Replacing the long-range repulsion in an acyclic C₁₂H₁₄ hydrocarbon by a short-range lower bound

The molecule is C₁₂H₁₄, with the SMILES C=CC(=C)C(=C)C=C(C=C)C=C. Its 12 carbons, numbered in that order, have one π orbital each, and the 11 bonds are 1–2–3–4, 5–6, 7–8–9–10, 11–12, 3–5, 5–7 and 8–11. The Hamiltonian is H = −Σ tᵢⱼhᵢⱼ + U Σ nᵢ↑nᵢ↓ + Σ Vᵢⱼ(nᵢ − 1)(nⱼ − 1), where hᵢⱼ = Σσ (c†ᵢσ cⱼσ + h.c.) hops along a bond. The hopping tᵢⱼ is 2.2 eV on 2–3, 3–5, 5–7, 8–9 and 8–11, and 2.6 eV on the other bonds, with U = 11.13 eV. The geometry is idealized as flat, with bonds of 1.4 Å and 120° angles; 1–2–3–5, 2–3–5–7, 3–5–7–8, 5–7–8–9, 11–8–9–10 and 7–8–11–12 are trans. The last sum has each pair of atoms once. At r Å apart, Vᵢⱼ is the Mataga–Nishimoto form U/(1 + Ur/14.4) rounded to 0.01 eV, which at the shortest distances gives 5.35 eV at 1.40 Å, 3.87 eV at 2.425 Å and 3.52 eV at 2.80 Å.

E₀ is the lowest energy of this finite Pariser–Parr–Pople model with 12 π electrons. How much of the repulsion can a short-range model keep, while staying below it as an operator?

Bounds are rounded outwards (lower ones down, upper ones up), and the uniform repulsion W is rounded down. Errors come from the printed numbers.

Up to one-body terms the repulsion is ½Σᵢⱼ Vᵢⱼnᵢnⱼ, with Vᵢᵢ = U. Some of its rows are:
atom 1: 11.13, 5.35, 3.87, 3.52, 2.88, 2.62, 2.34, 1.95, 1.68, 1.65, 1.87, 1.58
atom 2: 5.35, 11.13, 5.35, 3.87, 3.87, 3.52, 2.88, 2.34, 1.95, 1.87, 2.27, 1.87
atom 3: 3.87, 5.35, 11.13, 5.35, 5.35, 3.87, 3.87, 2.88, 2.34, 2.27, 2.62, 2.09
atom 4: 3.52, 3.87, 5.35, 11.13, 3.87, 2.88, 3.52, 2.62, 2.27, 2.34, 2.27, 1.87
atom 5: 2.88, 3.87, 5.35, 3.87, 11.13, 5.35, 5.35, 3.87, 2.88, 2.62, 3.52, 2.62
atom 6: 2.62, 3.52, 3.87, 2.88, 5.35, 11.13, 3.87, 3.52, 2.62, 2.27, 3.87, 2.88

Put xᵢ = nᵢ − 1, so that Σxᵢ = 0; all eigenvalues below are on such neutral vectors. If V − W is positive semidefinite on them, dropping ½x·(V − W)x can only lower the energy. This is Onsager's argument, and it leaves the repulsion W and a one-body potential. The simpler model's ground state, tried in the full H, also gives an upper bound. A uniform on-site W can be as large as V's least eigenvalue, 4.549 eV, whose charge pattern is (0.09, −0.23, 0.45, −0.19, −0.51, 0.18, 0.39, −0.40, 0.21, −0.10, 0.19, −0.08). With W = 4.54 eV, the dropped term's mean in H's numerical ground state is spread over V's eigenvectors as follows.

eigenvalue v | ⟨x²⟩ along it | ½(v − 4.54)⟨x²⟩
4.549 | 0.5465 | 0.002
4.725 | 0.5112 | 0.047
5.240 | 0.4857 | 0.170
5.554 | 0.4903 | 0.249
6.175 | 0.4342 | 0.355
6.219 | 0.4459 | 0.374
7.444 | 0.1847 | 0.268
8.077 | 0.1353 | 0.239
10.182 | 0.0963 | 0.272
10.760 | 0.0680 | 0.211
17.149 | 0.0264 | 0.166

A small semidefinite program then chooses, for each of three ranges, a W that is positive semidefinite on neutral vectors and makes that mean nearly least, and V − W ⪰ 0 is checked exactly after rounding. The longest-ranged W is not shown. The table has each entry where some W isn't 0.

atom or pair | V | W on-site | W up to one bond
1 | 11.13 | 5.88 | 8.09
2 | 11.13 | 4.38 | 7.21
3 | 11.13 | 3.80 | 5.31
4 | 11.13 | 6.38 | 5.88
5 | 11.13 | 3.74 | 5.66
6 | 11.13 | 6.42 | 6.25
7 | 11.13 | 4.55 | 5.95
8 | 11.13 | 4.35 | 6.04
9 | 11.13 | 3.62 | 6.74
10 | 11.13 | 7.02 | 7.40
11 | 11.13 | 4.44 | 5.24
12 | 11.13 | 6.56 | 6.57
1–2 | 5.35 | 0 | 2.03
2–3 | 5.35 | 0 | 0.82
3–4 | 5.35 | 0 | 0.07
3–5 | 5.35 | 0 | 0.57
5–6 | 5.35 | 0 | 0.56
5–7 | 5.35 | 0 | 0.79
7–8 | 5.35 | 0 | 0.63
8–9 | 5.35 | 0 | 0.88
8–11 | 5.35 | 0 | 0.79
9–10 | 5.35 | 0 | 1.49
11–12 | 5.35 | 0 | 0.37

Each interacting model's energy is certified by Barta's inequality in Lieb's cone of spin-reflection-positive states, in about 6.0 s. The best determinant found, which breaks spin symmetry with |n↑ − n↓| up to 0.67, gives −18.459 eV, which is 3.170 eV above the last row's upper bound. Errors are measured from that bound, as shares of this correlation energy.

W | largest eigenvalue of V − W | dropped term's mean in H's state | Σ⟨nᵢ↑nᵢ↓⟩ in the simpler model | E₀ ≥ | E₀ ≤ | lower bound's error
none (Hartree) | 17.15 | 10.128 | 3.00 | −35.577 | −17.506 | 440%
uniform on-site | 12.61 | 2.353 | 2.00 | −24.266 | −21.302 | 83%
on-site | 12.30 | 1.580 | 1.88 | −23.390 | −21.419 | 56%
up to one bond | 9.28 | 0.686 | 1.79 | −22.364 | −21.574 | 23%
up to two bonds | 7.84 | 0.489 | 1.77 | −22.147 | −21.598 | 16%
all of V | 0.00 | 0.000 | 1.71 | −21.630 | −21.629 | –

Cutting V off in the fluctuations x, while keeping the one-body potential, isn't safe. Taking U alone or U and the bonds' Vᵢⱼ as W leaves least eigenvalues of −6.58 and −8.37 eV in V − W, and gives energies of about −14.828 and −21.858 eV, the first of which is above E₀.